Casimir bounds for Ni₈Cu₄ as a 12-site fragment of the kagome lattice

Sites 1…5, 10, 11, 12 are Ni²⁺ (s = 1); sites 6, 7, 8, 9 are Cu²⁺ (s = 1/2). H = Σ J Sᵢ·Sⱼ over 17 bonds (model values, cm⁻¹):
J = 40 on 4–6, 4–7, 5–8, 5–9, 7–10, 8–10
J = 30 on 6–7, 7–8, 8–9
J = 12 on 1–2, 1–3, 2–3, 2–4, 3–5, 10–11, 10–12, 11–12
Bound E₀, the lowest of its 104,976 energies, by splitting H into solvable pieces.

Bounds are rounded outwards (lower ones down, upper ones up). Gaps, the slack and its shares come from the printed numbers.

If H is a sum of pieces, E₀ is at least the sum of their lowest eigenvalues. S(A) sums the spins on the sites A, so S(A)² = Σ s(s+1) + 2Σ Sᵢ·Sⱼ. Two such spins of sizes a and b, coupled to c (written a ⊗ b → c), have S(A)·S(B) = [c(c+1) − a(a+1) − b(b+1)]/2. Images are under the 4 symmetries generated by (11 12) and (2 3)(4 5)(6 9)(7 8).

Minimizing each bond, E₀ ≥ −8×12×1×(1 + 1) − 6×40×(1/2)×(1 + 1) − 3×30×(1/2)×(1/2 + 1) = −499.5. That would need S₂·S(1,3,4) = −3×2 = −6, below its minimum −4.

A star is a site with some of its neighbours. A linear program shares the couplings among stars:
  6 S₁₀·S(7,8,11,12) ≥ −6×1×(3 + 1) = −24
  6 S₂·S(1,3,4) ≥ −6×1×(3 + 1) = −24; likewise S₃·S(1,2,5)
  6 S₄·S(2,6,7) ≥ −6×1×(2 + 1) = −18; likewise S₅·S(3,8,9)
  19 S₇·S(4,6,10) ≥ −19×(1/2)×(5/2 + 1) = −33.25; likewise S₈·S(5,9,10)
  15 S₇·S(4,8,10) ≥ −15×(1/2)×(5/2 + 1) = −26.25; likewise S₈·S(5,7,10)
  6 S₁·S(2,3) ≥ −6×1×(2 + 1) = −18
  11 S₆·S(4,7) ≥ −11×(1/2)×(3/2 + 1) = −13.75; likewise S₉·S(5,8)
  6 S₁₁·S(10,12) ≥ −6×1×(2 + 1) = −18; likewise S₁₂·S(10,11)
  23 S₄·S₆ ≥ −23×(1/2)×(1 + 1) = −23; likewise S₅·S₉
Pairs in several pieces get their full J: 2×6 = 12 on 1–2, 2–3, 2–4, 10–11, 11–12; 23 + 11 + 6 = 40 on 4–6; 19 + 15 + 6 = 40 on 4–7, 7–10; 19 + 11 = 30 on 6–7; 2×15 = 30 on 7–8 (and pairs equivalent by symmetry). So E₀ ≥ −24 − 2×24 − 2×18 − 2×33.25 − 2×26.25 − 18 − 2×13.75 − 2×18 − 2×23 = −354.5. No weights do better: ⟨Sᵢ·Sⱼ⟩ = −1.5 on 1–2, 1–3, 2–4, 3–5; −1 on 2–3, 4–6, 5–9, 7–10, 8–10, 10–11, 10–12; −0.5 on 4–7, 5–8; −0.25 on 6–7, 7–8, 8–9; −2 on 11–12 obeys all such inequalities at this energy. But it makes S(1,2,3)² = 6 + 2×(−2×1.5 − 1) = −2, below its minimum 0.

Adding triangles:
  12 S₄·S(2,6,7) ≥ −12×1×(2 + 1) = −36; likewise S₅·S(3,8,9)
  6 S(1,2,3)² ≥ 0
  14 S(4,6,7)² ≥ 0; likewise S(5,8,9)²
  2 S₇·S(6,10) ≥ −2×(1/2)×(3/2 + 1) = −2.5; likewise S₈·S(9,10)
  15 S(7,8,10)² ≥ 0
  8 S₁₀·S(7,8) ≥ −8×1×(1 + 1) = −16
  6 S(10,11,12)² ≥ 0
Pairs in several pieces get their full J: 28 + 12 = 40 on 4–6, 4–7; 28 + 2 = 30 on 6–7; 30 + 8 + 2 = 40 on 7–10 (and pairs equivalent by symmetry). Subtract the squares' s(s+1) terms, 79×2 + 86×0.75 = 222.5. So E₀ ≥ −2×36 − 2×2.5 − 16 − 222.5 = −315.5.

S(A)², S(B)² and S(A)·S(B) commute, so mixed pieces are solvable too, bonded or not:
  −4.5 S(4,6)·S(7,8,10) + 5.5 S(4,6)² + 1.125 S(7,8,10)² is least at 1/2 ⊗ 1 → 3/2: −4.5×0.5 + 5.5×0.75 + 1.125×2 = 4.125 [2 images]
  18 S₇·S(4,6,8,10) + 2.25 S(4,6,8,10)² is least at 1/2 ⊗ 2 → 3/2: 18×(−1.5) + 2.25×6 = −13.5 [2 images]
  12 S(2,7)·S(4,6) + 10 S(4,6)² is least at 3/2 ⊗ 3/2 → 0: 12×(−3.75) + 10×3.75 = −7.5 [2 images]
  6 S(1,2,3)² ≥ 0
  4.5 S₆·S(4,7) + 0.75 S(4,7)² is least at 1/2 ⊗ 3/2 → 1: 4.5×(−1.25) + 0.75×3.75 = −2.8125 [2 images]
  13 S₇·S(4,10) ≥ −13×(1/2)×(2 + 1) = −19.5; likewise S₈·S(5,10)
  6 S(10,11,12)² ≥ 0
  −12 S₂·S₆ ≥ −12×1×(1/2) = −6; likewise S₃·S₉
  −10.5 S₇·S₈ ≥ −10.5×(1/2)×(1/2) = −2.625
Pairs in several pieces get their full J: 12 − 12 = 0 on 2–6; 20 + 11 + 2×4.5 = 40 on 4–6; 18 + 13 + 12 + 1.5 − 4.5 = 40 on 4–7; 4.5 − 4.5 = 0 on 4–8, 4–10, 6–8, 6–10; 18 + 12 + 4.5 − 4.5 = 30 on 6–7; 2×18 + 2×2.25 − 10.5 = 30 on 7–8; 18 + 13 + 4.5 + 2×2.25 = 40 on 7–10 (and pairs equivalent by symmetry). Subtract the squares' s(s+1) terms, 79.75×2 + 46×0.75 = 194. So E₀ ≥ 2×4.125 − 2×13.5 − 2×7.5 − 2×2.8125 − 2×19.5 − 2×6 − 2.625 − 194 = −287.

Any state's mean energy bounds E₀ from above. A collinear state with 2, 3, 6, 7, 8, 9, 11 down frustrates 2–3, 6–7, 7–8, 8–9, 10–12 and gives −6×20 − 6×12 + 3×7.5 + 2×12 = −145.5. In a coupled state Sᵢ acts as gᵢS(A) (projection theorem), with g = 1 at first. Joining A to B adds the energy K times the product S(A)·S(B), where K = Σ J gᵢgⱼ over the bonds between them:
  S₈ with S₁₀, 1/2 ⊗ 1 → 1/2: product (0.75 − 0.75 − 2)/2 = −1, K = 40, energy −40; g scales by (0.75 − 1)/0.75 = −1/3 and 4/3.
  S₁₁ with S₁₂, 1 ⊗ 1 → 0: product (0 − 2 − 2)/2 = −2, K = 12, energy −24.
  S₅ with S₉, 1 ⊗ 1/2 → 1/2: product (0.75 − 2 − 0.75)/2 = −1, K = 40, energy −40; g scales by (2 − 1)/0.75 = 4/3 and −1/3.
  S₄ with S₆, 1 ⊗ 1/2 → 1/2: product (0.75 − 2 − 0.75)/2 = −1, K = 40, energy −40; g scales by (2 − 1)/0.75 = 4/3 and −1/3.
  S(4,6) with S(8,10), 1/2 ⊗ 1/2 → 1: product (2 − 0.75 − 0.75)/2 = 0.25, K = 0, energy 0; g scales by 1/2 and 1/2.
  S(4,6,8,10) with S₇, 1 ⊗ 1/2 → 1/2: product (0.75 − 2 − 0.75)/2 = −1, K = 2×40×(2/3) + 2×30×(−1/6) = 130/3, energy −130/3; g scales by (2 − 1)/0.75 = 4/3 and −1/3.
  S₂ with S(4,6,7,8,10), 1 ⊗ 1/2 → 1/2: product (0.75 − 2 − 0.75)/2 = −1, K = 12×(8/9) = 32/3, energy −32/3; g scales by (2 − 1)/0.75 = 4/3 and −1/3.
  S₁ with S(2,4,6,7,8,10), 1 ⊗ 1/2 → 1/2: product (0.75 − 2 − 0.75)/2 = −1, K = 12×(4/3) = 16, energy −16; g scales by (2 − 1)/0.75 = 4/3 and −1/3.
  S(1,2,4,6,7,8,10) with S(5,9), 1/2 ⊗ 1/2 → 1: product (2 − 0.75 − 0.75)/2 = 0.25, K = 40×(−2/81)×(4/3) + 30×(−1/3)×(−2/81) = −260/243, energy −65/243; g scales by 1/2 and 1/2.
  S(1,2,4…10) with S₃, 1 ⊗ 1 → 0: product (0 − 2 − 2)/2 = −2, K = 2×12×(2/3) + 12×(−2/9) = 40/3, energy −80/3.
So E₀ ≤ −3×40 − 24 − 130/3 − 32/3 − 16 − 65/243 − 80/3 < −240.93, with S = 0.

method | certified E₀ | relative gap to −252.28
17 bonds | ≥ −499.50 | 98.0%
+ 54 stars | ≥ −354.50 | 41%
+ 5 triangles | ≥ −315.50 | 25%
15 pieces as above | ≥ −287.00 | 14%
best mixed pieces found on pairs, ≤ 6 connected sites, stars or bicliques (0.2 s) | ≥ −282.82 | 12%
SDP, ⟨O†O⟩ ≥ 0 for O linear in the spins (32 moments, <0.1 s) | ≥ −343.24 | 36%
SDP, O quadratic (781 moments, 0.7 s) | ≥ −259.46 | 2.8%
collinear | ≤ −145.50 | 42%
coupled | ≤ −240.93 | 4.5%
matrix-product state (35 multiplets kept, S = 0, 1 s) | ≤ −252.28 | 0

Uncertified ⟨Sᵢ·Sⱼ⟩, averaged over images, in the matrix-product state (coupled state in brackets): −0.877 (−1.333) on 1–2, −0.981 (0.444) on 2–3, −0.763 (−1.111) on 2–4, −0.968 (−1.000) on 4–6, −0.721 (−0.337) on 4–7, 0.193 (0.084) on 6–7, 0.095 (0.167) on 7–8, −0.623 (−0.833) on 7–10, −0.775 (0.000) on 10–11, −1.000 (−2.000) on 11–12. The last split's slack, −252.28 + 287 = 34.72, divides among its pieces by how far their means in that state (from unrounded correlations) exceed their minima:
piece | mean | minimum | share with images
12 S(2,7)·S(4,6) + 10 S(4,6)² | −3.75 | −7.5 | 22%
6 S(10,11,12)² | 5.4 | 0 | 16%
−4.5 S(4,6)·S(7,8,10) + 5.5 S(4,6)² + 1.125 S(7,8,10)² | 6.8 | 4.125 | 15%
−12 S₂·S₆ | −3.6 | −6 | 14%
13 S₇·S(4,10) | −17.5 | −19.5 | 12%
6 S(1,2,3)² | 3.2 | 0 | 9%
18 S₇·S(4,6,8,10) + 2.25 S(4,6,8,10)² | −12.4 | −13.5 | 6%
−10.5 S₇·S₈ | −1.0 | −2.625 | 5%
4.5 S₆·S(4,7) + 0.75 S(4,7)² | −2.51 | −2.8125 | 2%
Rounding makes the shares total 101%.